Glauber dynamics of a lattice gas on the martini lattice

Every site of the martini lattice, a honeycomb with every second site replaced by a triangle (each triangle site has 2 triangle bonds and 1 linking bond; each lone site has 3 linking bonds) has a particle (●) or none (○). A configuration's weight has a factor 3 per triangle bond with both ends occupied, 0 per linking bond with both ends occupied, 1/8 per particle on triangle sites and 1/5 per particle on lone sites. At rate 1 each site is redrawn given the rest. Bound the generator's least nonzero decay rate Δ, for all large periodic systems whose sides are multiples of 6 cells.

All bounds and ranges are rounded outwards (lower limits down, upper ones up). The percentage width comes from the printed bounds.

Dobrushin's bound. A one-site difference between two coupled copies heals at rate 1. It spreads to a neighbour no faster than its influence, the total variation by which it changes that neighbour's law. So Δ ≥ 1 − Σ influence. Throughout, outside neighbours are treated as independent, even if shared or adjacent, which only adds cases. A site's law, as one neighbour (the partner) changes, with one row for each value of its odds:
other neighbours | odds ●:○ without the partner | P(●) if the partner is ●, ○ | influence
triangle site, triangle bond:
triangle ●, linking ● | 0:1 | 0, 0 | 0
triangle ●, linking ○ | 3:8 | 9/17, 3/11 | 48/187
triangle ○, linking ○ | 1:8 | 3/11, 1/9 | 16/99
triangle site, linking bond:
triangle ●● | 9:8 | 0, 9/17 | 9/17
triangle ●○ | 3:8 | 0, 3/11 | 3/11
triangle ○○ | 1:8 | 0, 1/9 | 1/9
lone site, linking bond:
linking ●● | 0:1 | 0, 0 | 0
linking ○○ | 1:5 | 0, 1/6 | 1/6
Here weighting triangle and lone sites 10:19 multiplies each term by the neighbour's weight over the site's, and 1 − max(2·48/187 + (19/10)·1/6, (30/19)·9/17) gives Δ ≥ 53/323.

Pairs. Minus the generator is a sum H of projectors hₓ = 1 − (conditional average over site x), which commute unless adjacent, so H² ≥ H + Σ{h,h′} over bonds. Also {h,h′} ≥ −c(th + h′/t) for any t > 0, with c the two sites' maximal correlation given the rest. The largest distinct values:
bond | their odds without each other | joint weights | c²
triangle | 3:8, 3:8 | [[27,24], [24,64]] | 1152²/(51·88·51·88) = 2304/34969
triangle | 3:8, 1:8 | [[9,24], [8,64]] | 384²/(33·72·17·88) = 256/6171
triangle | 1:8, 1:8 | [[3,8], [8,64]] | 128²/(11·72·11·72) = 256/9801
linking | 9:8, 1:5 | [[0,45], [8,40]] | 360²/(45·48·8·85) = 3/34
linking | 3:8, 1:5 | [[0,15], [8,40]] | 120²/(15·48·8·55) = 1/22
linking | 1:8, 1:5 | [[0,5], [8,40]] | 40²/(5·48·8·45) = 1/54
So c ≤ 48/187 on triangle bonds and 0.2971 on linking bonds. Then weighting triangle and lone sites 11:12 multiplies each term by the neighbour's weight over the site's, and 1 − max(2·48/187 + (12/11)·0.2971, (11/4)·0.2971) gives Δ ≥ 0.162.

The coefficient of h may depend on the other sites, which h leaves alone. An exact check shows {h,h′} + ah + a′h′ ≥ 0 with these a, listed by the site's odds without its partner, for partner ●, ○ (a dash where h vanishes):
triangle site, triangle bond: 3:8 → 0.1, 0.41; 1:8 → 0.01, 0.27
triangle site, linking bond: 9:8 → –, 0.43; 3:8 → –, 0.22; 1:8 → –, 0.09
lone site, linking bond: 1:5 → –, 0.21
Over its bonds, a site's a add up to 2·0.1 + 0.43 = 0.63 amid triangle ●●, linking ○ (triangle); 0.41 + 0.01 + 0.22 = 0.64 amid triangle ●○, linking ○ (triangle); 2·0.27 + 0.09 = 0.63 amid triangle ○○, linking ○ (triangle); 3·0.21 = 0.63 amid linking ○○○ (lone). The largest possible sum is 0.64, so Δ ≥ 0.36.

Clusters. A semidefinite program shares the products in H² among the bonds and the connected sets of k sites, so that each set's Σb{h,h′} + Σah is ≥ 0 for every boundary. Then Δ ≥ 1 − Σa, summed over the sets that contain a site.
k | shapes | boundary cases | Δ ≥ (each a constant) | Δ ≥ (each a depends on the neighbours) | unknowns in the latter | seconds
2 | 2 | 11 | 0.168 | 0.377 | 8 | 0.02
3 | 3 | 38 | 0.389 | 0.459 | 30 | 0.06
4 | 4 | 73 | 0.475 | 0.512 | 53 | 0.1
5 | 5 | 161 | 0.502 | 0.515 | 97 | 0.9
Without the positive products of non-neighbours, k = 5 gives 0.444.

Upper bound. Δ ≤ ⟨H²⟩/⟨H⟩ for any test function. Take Σεₓuₓ, with u = 1, 0 on ●, ○ and ε changing sign across linking bonds only. With dₓ = hₓuₓ, the ratio is 1 + 2Σ_bonds Re(ε*ε′)⟨dd′⟩/Σ_sites |ε|²⟨d²⟩. Each average lies between its extremes over all boundary conditions of a surrounding patch:
patch | ⟨d²⟩ triangle | ⟨d²⟩ lone | ⟨dd′⟩ triangle | ⟨dd′⟩ linking | Δ ≤
6 sites (0.01 s) | 0.095 to 0.131 | 0.029 to 0.103 | −0.0247 to −0.0133 | 0.0035 to 0.0152 | 0.797
10 sites (0.02 s) | 0.11 to 0.125 | 0.084 to 0.103 | −0.0229 to −0.0184 | 0.0076 to 0.0152 | 0.674
14 sites (0.03 s) | 0.11 to 0.117 | 0.0846 to 0.0926 | −0.0214 to −0.0184 | 0.0128 to 0.0151 | 0.578
20 sites (0.7 s) | 0.111 to 0.115 | 0.0848 to 0.0876 | −0.0197 to −0.0186 | 0.0128 to 0.0136 | 0.565
Per cell, the last is 1 + (−6·0.0186 − 6·0.0128)/(3·0.115 + 0.0876). So 0.515 ≤ Δ ≤ 0.565, a width of 8.8% of the upper bound.